Uncertainty principles compared for an inverse-square-plus-linear potential in three dimensions

(a) A particle in three dimensions has H = −∇² + V with V = r/2 + 10/r² (ħ²/2m = 1). E₀ is its lowest energy with angular momentum ℓ = 1. Find which inequalities for the kinetic energy T bound E₀, and how well.
(b) As in (a), with V = r/2 + 14/r² and ℓ = 2.
(c) As in (a), with V = r/2 + 18/r² and ℓ = 3.

Bounds are rounded outwards (lower ones down, upper ones up). Gaps and percentages come from the rounded numbers as printed.

(a) Writing ψ = rYf(r), with Y a spherical harmonic, makes f a radial function in 5 dimensions, with ∇²f = f″ + 4f′/r and weight r⁴.

The radial field r^q has divergence (q + 4)r^(q − 1), so Cauchy–Schwarz gives 4T⟨r^(2q)⟩ ≥ (q + 4)²⟨r^(q − 1)⟩². The power means ⟨r^k⟩^(1/k) grow with k.

Hardy, q = −1. T ≥ (9/4)⟨1/r²⟩, so H ≥ U = r/2 + 49/(4r²), and
  r²(U − 137/50) = r³/2 − 137r²/50 + 49/4 = (1/2)r(r − 18/5)² + (43/50)(r − 162/43)² + 187/4300 ≥ 0
gives E₀ ≥ 137/50 = 2.74.

Coulomb, q = 0. With s = 1/⟨1/r⟩, T ≥ 4/s², while ⟨r⟩ ≥ s and ⟨1/r²⟩ ≥ 1/s². So ⟨H⟩ ≥ F = s/2 + 14/s², and
  s²(F − 43/15) = s³/2 − 43s²/15 + 14 = (s − 15/4)²(s/2 + 433/3360) + (169/224)(s − 209/52)² ≥ 0
gives E₀ ≥ 43/15 > 2.8666.

Intermediate, q = 1/2. With s = ⟨r⟩, ⟨1/√r⟩² ≥ 1/s and T ≥ 81/(16s²), while ⟨r⟩ = s and ⟨1/r²⟩ ≥ 1/s². So ⟨H⟩ ≥ F = s/2 + 241/(16s²), and
  s²(F − 47/16) = s³/2 − 47s²/16 + 241/16 = (s − 4)²(s/2 + 1/16) + (s − 15/4)² ≥ 0
gives E₀ ≥ 47/16 = 2.9375.

Heisenberg, q = 1. With s = √⟨r²⟩, T ≥ 25/(4s²). But ⟨r⟩ ≤ s points the wrong way for r/2, so the minimum of s/2 + 65/(4s²), about 3.016, is not shown to be a bound.

Upper bound. The mean energy of any trial state is at least E₀. The state f = r² e^(−a²r²/2) has ⟨rⁿ⁺²⟩/⟨rⁿ⟩ = (n + 9)/(2a²) and ⟨r⟩ = 128/(35√π·a), and kinetic energy 23a²/14. So ⟨H⟩ = 23a²/14 + 64/(35√π·a) + 20a²/7, which has a minimum near a = 0.486, and a = 12/25 gives E₀ ≤ 1656/4375 + 80/(21√π) + 576/875 < 3.1861.

So 2.9375 ≤ E₀ ≤ 3.1861, a gap of 40% of the height above the bottom of the well (0.617). Numerically (uncertified) E₀ ≈ 3.18188. On the same scale the lower bounds 2.7400, 2.8666 and 2.9375 miss it by 72%, 51% and 40%, and the upper by 0.68%.

(b) Writing ψ = r²Yf(r), with Y a spherical harmonic, makes f a radial function in 7 dimensions, with ∇²f = f″ + 6f′/r and weight r⁶.

The radial field r^q has divergence (q + 6)r^(q − 1), so Cauchy–Schwarz gives 4T⟨r^(2q)⟩ ≥ (q + 6)²⟨r^(q − 1)⟩².

Hardy, q = −1. T ≥ (25/4)⟨1/r²⟩, so H ≥ U = r/2 + 81/(4r²), and
  r²(U − 649/200) = r³/2 − 649r²/200 + 81/4 = (r − 13/3)²(r/2 + 61/84) + (507/1400)(r − 500/117)² ≥ 0
gives E₀ ≥ 649/200 = 3.245.

Coulomb, q = 0. With s = 1/⟨1/r⟩, T ≥ 9/s², while ⟨r⟩ ≥ s and ⟨1/r²⟩ ≥ 1/s². So ⟨H⟩ ≥ F = s/2 + 23/s², and
  s²(F − 27/8) = s³/2 − 27s²/8 + 23 = (s − 9/2)²(s/2 + 9/8) + 7/32 ≥ 0
gives E₀ ≥ 27/8 = 3.375.

Intermediate, q = 1/2. With s = ⟨r⟩, ⟨1/√r⟩² ≥ 1/s and T ≥ 169/(16s²), while ⟨r⟩ = s and ⟨1/r²⟩ ≥ 1/s². So ⟨H⟩ ≥ F = s/2 + 393/(16s²), and
  s²(F − 173/50) = s³/2 − 173s²/50 + 393/16 = (s − 23/5)²(s/2 + 343/338) + (529/4225)(s − 457/92)² ≥ 0
gives E₀ ≥ 173/50 = 3.46.

Heisenberg, q = 1. With s = √⟨r²⟩, T ≥ 49/(4s²). But ⟨r⟩ ≤ s points the wrong way for r/2, so the minimum of s/2 + 105/(4s²), about 3.538, is not shown to be a bound.

Upper bound. The state f = r² e^(−a²r²/2) has ⟨rⁿ⁺²⟩/⟨rⁿ⟩ = (n + 11)/(2a²) and ⟨r⟩ = 256/(63√π·a), and kinetic energy 43a²/18. So ⟨H⟩ = 43a²/18 + 128/(63√π·a) + 28a²/9, which has a minimum near a = 0.471, and a = 12/25 gives E₀ ≤ 344/625 + 800/(189√π) + 448/625 < 3.6554.

So 3.4600 ≤ E₀ ≤ 3.6554, a gap of 25% of the height above the bottom of the well (0.781). Numerically (uncertified) E₀ ≈ 3.65026. On the same scale the lower bounds 3.2450, 3.3750 and 3.4600 miss it by 52%, 35% and 24%, and the upper by 0.66%.

(c) Writing ψ = r³Yf(r), with Y a spherical harmonic, makes f a radial function in 9 dimensions, with ∇²f = f″ + 8f′/r and weight r⁸.

The radial field r^q has divergence (q + 8)r^(q − 1), so Cauchy–Schwarz gives 4T⟨r^(2q)⟩ ≥ (q + 8)²⟨r^(q − 1)⟩².

Hardy, q = −1. T ≥ (49/4)⟨1/r²⟩, so H ≥ U = r/2 + 121/(4r²), and
  r²(U − 37/10) = r³/2 − 37r²/10 + 121/4 = (r − 5)²(r/2 + 21/20) + (1/4)(r − 4)² ≥ 0
gives E₀ ≥ 37/10 = 3.7.

Coulomb, q = 0. With s = 1/⟨1/r⟩, T ≥ 16/s², while ⟨r⟩ ≥ s and ⟨1/r²⟩ ≥ 1/s². So ⟨H⟩ ≥ F = s/2 + 34/s², and
  s²(F − 77/20) = s³/2 − 77s²/20 + 34 = (s − 5)²(s/2 + 3/20) + (s − 11/2)² ≥ 0
gives E₀ ≥ 77/20 = 3.85.

Intermediate, q = 1/2. With s = ⟨r⟩, ⟨1/√r⟩² ≥ 1/s and T ≥ 289/(16s²), while ⟨r⟩ = s and ⟨1/r²⟩ ≥ 1/s². So ⟨H⟩ ≥ F = s/2 + 577/(16s²), and
  s²(F − 59/15) = s³/2 − 59s²/15 + 577/16 = (s − 21/4)²(s/2 + 97/96) + (49/160)(s − 145/28)² ≥ 0
gives E₀ ≥ 59/15 > 3.9333.

Heisenberg, q = 1. With s = √⟨r²⟩, T ≥ 81/(4s²). But ⟨r⟩ ≤ s points the wrong way for r/2, so the minimum of s/2 + 153/(4s²), about 4.011, is not shown to be a bound.

Upper bound. The state f = r² e^(−a²r²/2) has ⟨rⁿ⁺²⟩/⟨rⁿ⟩ = (n + 13)/(2a²) and ⟨r⟩ = 1024/(231√π·a), and kinetic energy 71a²/22. So ⟨H⟩ = 71a²/22 + 512/(231√π·a) + 36a²/11, which has a minimum near a = 0.458, and a = 7/15 gives E₀ ≤ 3479/4950 + 2560/(539√π) + 196/275 < 4.0952.

So 3.9333 ≤ E₀ ≤ 4.0952, a gap of 17% of the height above the bottom of the well (0.970). Numerically (uncertified) E₀ ≈ 4.09034. On the same scale the lower bounds 3.7000, 3.8500 and 3.9333 miss it by 40%, 25% and 16%, and the upper by 0.50%.